Three to six bosons with springs and a Coulomb force in two dimensions: energy bounds

N bosons move in the two-dimensional continuum at zero total momentum, with H = Σpᵢ²/2m + Σv(rᵢⱼ) and
v(r) = r² + 8/r.
Units are ħ = m = 1. Bound the ground-state energy E for N = 3 to 6.

Bounds are rounded outwards (lower ones down, upper ones up), with pair levels rounded down, and ⟨h⟩ and its terms up. Percentages come from the printed numbers, and those after ≤ are rounded up.

Pair bounds. E is at least the number of pairs times the lowest level of h = −a∇² + v. Dropping each pair's overall motion gives a = 1/(N − 1); the Hall–Post identity Σ(pᵢ − pⱼ)² = NΣpᵢ² − (Σpᵢ)² drops nothing and gives a = 2/N. From above, exp(−Σrᵢⱼ²/2Ns) gives each pair ⟨h⟩ = a/2s + 2 s + 8 √(π/2)/√s. Percentages are gaps to the best upper bound, relative to the last trial state's ⟨T⟩, which is in the table of moments.

N = 3. With a = 0.5, E ≥ 3 × 8.771 = 26.313 (59%); with a ≈ 0.6667, E ≥ 3 × 8.956 = 26.868 (35%, 0.02 s). At s = 1.9, E ≤ 3 × (0.1755 + 11.0740) = 33.7485; a function of Σrᵢⱼ² reaches 30.8644.

N = 4. With a ≈ 0.3333, E ≥ 6 × 8.551 = 51.306 (110%); with a = 0.5, E ≥ 6 × 8.771 = 52.626 (77%, 0.02 s). At s = 1.89, E ≤ 6 × (0.1323 + 11.0733) = 67.2336; a function of Σrᵢⱼ² reaches 63.4044.

N = 5. With a = 0.25, E ≥ 10 × 8.419 = 84.190 (168%); with a = 0.4, E ≥ 10 × 8.645 = 86.450 (128%, 0.02 s). At s = 1.88, E ≤ 10 × (0.1064 + 11.0726) = 111.7900; a function of Σrᵢⱼ² reaches 107.0475.

N = 6. With a = 0.2, E ≥ 15 × 8.329 = 124.935 (355%); with a ≈ 0.3333, E ≥ 15 × 8.551 = 128.265 (294%, 0.02 s). At s = 1.88, E ≤ 15 × (0.08866 + 11.07259) = 167.41875; a function of Σrᵢⱼ² reaches 161.82342.

Upper bounds from sums of K Gaussians exp(−Σcᵢⱼrᵢⱼ²), symmetrized as needed:
system | K | E ≤ | gap to the best lower bound | time
N = 3 | 1 | 33.749 | 301% | 0.02 s
N = 3 | 4 | 27.681 | 36% | 0.2 s
N = 3 | 12 | 27.672 | 35% | 0.5 s
N = 3 | 32 | 27.672 | 35% | 2.5 s
N = 4 | 1 | 67.233 | 366% | 0.01 s
N = 4 | 4 | 56.675 | 101% | 0.6 s
N = 4 | 10 | 55.725 | 78% | 2.0 s
N = 4 | 24 | 55.704 | 77% | 10 s
N = 5 | 1 | 111.790 | 445% | 0.03 s
N = 5 | 2 | 101.649 | 267% | 0.6 s
N = 5 | 6 | 94.985 | 150% | 7.2 s
N = 5 | 14 | 93.750 | 128% | 40 s
N = 6 | 1 | 167.419 | 719% | 0.2 s
N = 6 | 2 | 154.001 | 473% | 7.9 s
N = 6 | 4 | 146.430 | 334% | 30 s
N = 6 | 7 | 144.281 | 294% | 137 s
Temple's inequality is not used, as it needs ⟨H²⟩, which for this potential and these states diverges.

Uncertified moments, in h's lowest level / in the last trial state:
N | ⟨T⟩ | rms r | R: probability of r < R
3 | 2.064 / 2.286 | 1.793 / 1.824 | 1.1: 0.088 / 0.110; 1.7: 0.490 / 0.483; 2.5: 0.942 / 0.916
4 | 3.593 / 3.995 | 1.767 / 1.821 | 1.1: 0.079 / 0.138; 1.7: 0.503 / 0.505; 2.5: 0.957 / 0.900
5 | 5.371 / 5.694 | 1.749 / 1.821 | 1.2: 0.116 / 0.221; 1.7: 0.514 / 0.523; 2.4: 0.948 / 0.854
6 | 7.370 / 5.446 | 1.736 / 1.824 | 1.2: 0.109 / 0.260; 1.7: 0.522 / 0.532; 2.4: 0.957 / 0.842
Dividing ⟨h⟩'s excess by h's even-parity gap bounds the chance that a pair is outside that level: (9.2240 − 8.956)/1.021 ≤ 27% for N = 3 and (9.2840 − 8.771)/0.780 ≤ 66% for N = 4; for the rest it gives 70% or more.

Results. For N = 3, 26.868 ≤ E ≤ 27.672. For N = 4, 52.626 ≤ E ≤ 55.704. For N = 5, 86.450 ≤ E ≤ 93.750. For N = 6, 128.265 ≤ E ≤ 144.281.